Freezing one spin at a time: a lower bound for a nine-site piece of the triangular lattice in the attractive Hubbard model

The sites, with one orbital each, lie on a triangular grid:

 1   2           3
       4   5   6   7
         8   9

The 12 nearest-neighbour bonds are 1–2, 4–5–6–7, 8–9, 2–4, 3–6, 3–7, 4–8, 5–8, 5–9 and 6–9. The Hamiltonian is H = −t Σ hᵢⱼ + U Σ nᵢ↑nᵢ↓, where hᵢⱼ = Σσ (c†ᵢσ cⱼσ + h.c.) hops along a bond. Here t = −1 and U = −2, so energies are in units of |t|.

We bound E₀, the lowest energy of this finite lattice model with 10 electrons, from below using only 9×9 matrices.

Bounds are rounded outwards (lower ones down, upper ones up), unless marked “about”. Gaps and percentages come from the printed numbers.

The one-electron levels are −1.874, −1.830, −1 (twice), −0.626, 0.134, 1.186, 1.880 and 3.129, so 10 free electrons close a shell below a gap of 0.760. Minimizing the one-body part and the interaction separately gives about −22.66. From above, the best determinant found gives −18.5335 and a Lanczos vector of spin 0 over 15,876 determinants gives E₀ ≤ −18.9970, a correlation energy of 0.4635.

Every multiplet has a state with five electrons of each spin. Write H = H↑ + H↓, where H↑ has the up spins' one-body terms and half of the interaction. The down electrons don't move in H↑ (a Falicov–Kimball model), so its minimum is found by freezing them on five sites, lowering those by 1, and filling the lowest five levels. H↓ has the same minimum. There are 126 patterns, in 91 symmetry classes, and all were bounded in interval arithmetic in <0.01 s. These are the lowest eight and the highest two. A bond is cut if just one of its ends holds a frozen electron.

frozen on | equivalent patterns | bonds cut | moving electrons there | energy ≥
{2, 3, 5, 6, 8} | 2 | 9 | 3.65 | −9.7075
{2, 3, 5, 7, 8} | 1 | 9 | 3.58 | −9.6699
{3, 5, 6, 7, 8} | 1 | 5 | 3.43 | −9.6541
{1, 3, 5, 6, 8} | 2 | 8 | 3.58 | −9.6135
{3, 5, 6, 8, 9} | 2 | 4 | 3.46 | −9.6126
{2, 3, 5, 8, 9} | 2 | 8 | 3.52 | −9.5976
{3, 5, 7, 8, 9} | 1 | 6 | 3.41 | −9.5874
{1, 3, 5, 7, 8} | 1 | 8 | 3.51 | −9.5759
{1, 2, 4, 8, 9} | 1 | 4 | 2.91 | −9.0165
{1, 2, 4, 6, 9} | 1 | 7 | 3.05 | −8.9883

With {2, 3, 5, 6, 8} frozen, the filled levels are −2.738, −2.366, −1.717, −1.535 and −1.352, and the next is 0.066. No pattern cuts more than its nine bonds. Before rounding, the filled levels add up to the table's first energy, so E₀ ≥ 2×(−9.7075) = −19.4150. That closes 89% of the distance from −22.66 to the upper bound and leaves 90% of the correlation energy.

Nothing yet makes the frozen and the moving electrons share one density, as the two spins do at Sᶻ = 0 in any multiplet. Adding Σ wᵢ(nᵢ↑ − nᵢ↓) to H↑ and subtracting it from H↓ leaves H unchanged, and keeps the halves mirror images. A moving electron now pays wᵢ and a frozen one −wᵢ. The table gives mean densities per spin and site for the pattern above, each rounded on its own, and tuned values of w, with w₁ = 0.

equivalent sites | frozen | moving | trial state | w
1 | 0 | 0.22 | 0.33 | 0
2 | 1 | 0.69 | 0.55 | −0.16
3, 7 | 1/2 | 0.60 | 0.62 | −0.09
4 | 0 | 0.30 | 0.34 | 0.03
5 | 1 | 0.75 | 0.71 | −0.23
6 | 1 | 0.70 | 0.63 | −0.14
8 | 1 | 0.77 | 0.73 | −0.21
9 | 0 | 0.39 | 0.48 | −0.05

lowest patterns now | bonds cut | filled levels' sum ≥ | Σw over the pattern | energy ≥
{3, 4, 7, 8, 9} | 7 | −9.9538 | −0.41 | −9.5438
{2, 3, 5, 7, 8} | 9 | −10.3237 | −0.78 | −9.5437
{2, 3, 6, 8, 9} | 8 | −10.1930 | −0.65 | −9.5430
{1, 3, 5, 7, 8} | 8 | −10.1627 | −0.62 | −9.5427
{2, 3, 7, 8, 9} | 8 | −10.1421 | −0.6 | −9.5421
{2, 3, 5, 6, 8} | 9 | −10.3718 | −0.83 | −9.5418

So E₀ ≥ 2×(−9.5438) = −19.0876, and the gap shrinks by 78%, to 20% of the correlation energy. For other U and electron numbers N the same steps give:

U | N | a lowest pattern at w = 0 | bonds cut | E₀ ≥ | with tuned w | E₀ ≤ (determinant)
−4 | 10 | {2, 3, 5, 6, 8} | 9 | −27.151 | −26.759 | −25.154
0.5 | 10 | {1, 2, 3, 4, 9} | 7 | −11.475 | −11.281 | −11.228
2 | 10 | {1, 2, 3, 4, 9} | 7 | −8.218 | −7.794 | −6.980
4 | 10 | {1, 3, 4, 6, 9} | 9 | −4.450 | −4.168 | −2.415
8 | 10 | {1, 3, 4, 6, 9} | 9 | 1.499 | 1.636 | 3.757
16 | 10 | {2, 3, 5, 6, 8} | 9 | 10.876 | 11.080 | 13.072
−2 | 4 | {4, 6} | 7 | −9.436 | −9.143 | −8.738
−2 | 6 | {2, 5, 9} | 7 | −12.926 | −12.729 | −12.131
−2 | 8 | {2, 3, 5, 9} | 9 | −16.271 | −16.015 | −15.327
−2 | 12 | {1, 3, 4, 5, 7, 9} | 9 | −21.182 | −21.006 | −20.528
−2 | 14 | {1, 2, 3, 5, 7, 8, 9} | 7 | −21.566 | −21.415 | −21.117
−2 | 16 | {1, 2, 3, 4, 6, 7, 8, 9} | 4 | −20.888 | −20.733 | −20.629